Critical couplings of the finite-range well (1 − 2r²)² in two dimensions, from Birman–Schwinger traces

In the continuum in two dimensions, H = −∇² − g v(r) (ħ = 1, mass ½), with v(r) = (1 − 2r²)² for r < 1 and v = 0 beyond. Bound states with |m| = 1 appear at couplings g₁ < g₂ < …. Bound the first two from the sums Tₙ = Σⱼ gⱼ⁻ⁿ, then repeat for |m| = 2 and for |m| = 3.

Bounds are rounded outwards (lower ones down, upper ones up). Percentages come from the printed numbers.

At zero energy the radial function is r f, with f″ + 3f′/r = −g v f and f(0) = 1. It joins 1/r at r = 1 when the Jost function D(g) = f(1) + f′(1)/2 vanishes. In f = Σ(−g)ⁿfₙ, with f₀ = 1, the step from v fₙ to fₙ₊₁ turns r^p into r^(p+2)/((p + 2)(p + 4)). With D = Σ(−g)ⁿdₙ, so that dₙ₊₁ = ∫₀¹ r v fₙ dr/2:

v f₀ = 1 − 4r² + 4r⁴
f₁ = r²/8 − r⁴/6 + r⁶/12
d₁ = 1/4 − 1/2 + 1/3 = 1/12 ≈ 0.08333333
v f₁ = r²/8 − 2r⁴/3 + 5r⁶/4 − r⁸ + r¹⁰/3
f₂ = r⁴/192 − r⁶/72 + r⁸/64 − r¹⁰/120 + r¹²/504
d₂ = 1/64 − 1/18 + 5/64 − 1/20 + 1/72 = 1/480 ≈ 0.002083333
v f₂ = r⁴/192 − 5r⁶/144 + 53r⁸/576 − 91r¹⁰/720 + 493r¹²/5040 − 13r¹⁴/315 + r¹⁶/126
f₃ = r⁶/9216 − r⁸/2304 + 53r¹⁰/69120 − 13r¹²/17280 + 493r¹⁴/1128960 − 13r¹⁶/90720 + r¹⁸/45360
d₃ = 1/2304 − 5/2304 + 53/11520 − 91/17280 + 493/141120 − 13/10080 + 1/4536 = 23/1016064 ≈ 0.00002263637
d₄ = 10883/80472268800, d₅ ≈ 5.106376×10⁻¹⁰, d₆ ≈ 1.330180×10⁻¹²

Decimals are shown rounded, and later steps use unrounded values. D is the determinant Π(1 − g/gⱼ) of a positive kernel, so T₁ = d₁, T₂ = d₁T₁ − 2d₂, and so on by Newton's identities:

T₂ = 1/144 − 1/240 = 1/360 ≈ 0.002777778
T₃ = 1/4320 − 1/5760 + 23/338688 = 71/564480 ≈ 0.0001257795
T₄ = 71/6773760 − 1/172800 + 23/12192768 − 10883/20118067200 = 17359/2874009600 ≈ 6.039994×10⁻⁶
T₅ ≈ 2.954543×10⁻⁷, T₆ ≈ 1.454397×10⁻⁸

Positivity means Tₙ^(−1/n) < g₁ < Tₙ₋₁/Tₙ. By Bonferroni's inequalities, the first zero of D cut off at order n is a lower bound for odd n and an upper one for even n. A validated node count gives 20.246475 < g₁ < 20.246476, and brackets give each printed bound's relative error, from the middle of that interval.

n | Tₙ^(−1/n) | Tₙ₋₁/Tₙ | zero at order n
1 | 12.0 (41%) | none | 12.0 (41%)
2 | 18.9 (6.7%) | 30.0 (48%) | none
3 | 19.95 (1.5%) | 22.1 (9.2%) | 19.47 (3.8%)
4 | 20.171 (0.37%) | 20.83 (2.9%) | 20.321 (0.37%)
5 | 20.225 (0.11%) | 20.45 (1.0%) | 20.2425 (0.020%)
6 | 20.2404 (0.030%) | 20.315 (0.34%) | 20.24663 (0.00076%)

Four traces also define a 2×2 Ritz problem, (T₁ − gT₂)(T₃ − gT₄) = (T₂ − gT₃)², or g² − 160.8149g + 2888.982 = 0. Its roots G₁ ≈ 20.6046 and G₂ ≈ 140.21 give g₁ ≤ 20.61, 1.6 times closer than T₃/T₄, and g₂ ≤ 140.3. Taking G₂⁻⁴ ≈ 2.59×10⁻⁹ out of T₄ raises that trace's bound from 20.1716 to g₁ ≥ 20.1737, which removes 2.8% of its error. Taking G₁⁻² ≈ 0.0023554 out of T₂ gives g₂ ≥ 48.6, which is 16% below the node count's g₂ ≈ 58.078.

For |m| = 2, the divisor is (p + 2)(p + 6) and D = f(1) + f′(1)/4:
v f₀ = 1 − 4r² + 4r⁴
f₁ = r²/12 − r⁴/8 + r⁶/15
d₁ = 1/8 − 1/4 + 1/6 = 1/24 ≈ 0.04166667
v f₁ = r²/12 − 11r⁴/24 + 9r⁶/10 − 23r⁸/30 + 4r¹⁰/15
f₂ = r⁴/384 − 11r⁶/1440 + 3r⁸/320 − 23r¹⁰/4200 + r¹²/720
d₂ = 1/192 − 11/576 + 9/320 − 23/1200 + 1/180 = 1/1600 = 0.000625
v f₂ = r⁴/384 − 13r⁶/720 + 29r⁸/576 − 1853r¹⁰/25200 + 383r¹²/6300 − 173r¹⁴/6300 + r¹⁶/180
f₃ = r⁶/23040 − 13r⁸/69120 + 29r¹⁰/80640 − 1853r¹²/4838400 + 383r¹⁴/1587600 − 173r¹⁶/2016000 + r¹⁸/71280
d₃ = 481/101606400 ≈ 4.733954×10⁻⁶
d₄ ≈ 2.155719×10⁻⁸
T₂ = 1/576 − 1/800 = 7/14400 ≈ 0.0004861111
T₃ = 7/345600 − 1/38400 + 481/33868800 = 19/2257920 ≈ 8.414824×10⁻⁶
T₄ = 19/54190080 − 7/23040000 + 481/2438553600 − 238529/2766234240000 ≈ 1.578175×10⁻⁷
Then g² − 420.6778g + 19350.32 = 0, so 50.17 ≤ g₁ ≤ 52.6 and, from T₂, 89 ≤ g₂ ≤ 369.

For |m| = 3, the divisor is (p + 2)(p + 8) and D = f(1) + f′(1)/6:
v f₀ = 1 − 4r² + 4r⁴
f₁ = r²/16 − r⁴/10 + r⁶/18
d₁ = 1/12 − 1/6 + 1/9 = 1/36 ≈ 0.02777778
v f₁ = r²/16 − 7r⁴/20 + 127r⁶/180 − 28r⁸/45 + 2r¹⁰/9
f₂ = r⁴/640 − 7r⁶/1440 + 127r⁸/20160 − 7r¹⁰/1800 + r¹²/972
d₂ = 1/384 − 7/720 + 127/8640 − 7/675 + 1/324 = 77/259200 ≈ 0.0002970679
d₃ = 7067/4115059200, d₄ ≈ 6.271036×10⁻⁹
T₂ = 1/1296 − 77/129600 = 23/129600 ≈ 0.0001774691
T₃ = 23/4665600 − 77/9331200 + 7067/1371686400 = 251/137168640 ≈ 1.829864×10⁻⁶
T₄ ≈ 5.082956×10⁻⁸ − 5.272038×10⁻⁸ + 4.770419×10⁻⁸ − 2.508414×10⁻⁸ ≈ 2.072923×10⁻⁸
Then g² − 759.9022g + 58518.77 = 0, so 83.34 ≤ g₁ ≤ 87.0 and, from T₂, 148 ≤ g₂ ≤ 673.

In these two cases node counts give g₁ ≈ 50.667 and 84.023, and g₂ ≈ 114.04 and 199.83, so g₂/g₁ goes from 2.87 to 2.25 and 2.38. Bargmann's 1/T₁ now falls short of g₁ by 53% and 57%, and T₂^(−1/2) by 10% and 11%. These intervals don't order the second |m| = 1 level and the first |m| = 3 level, which the node count puts at g ≈ 58.078 and 84.023.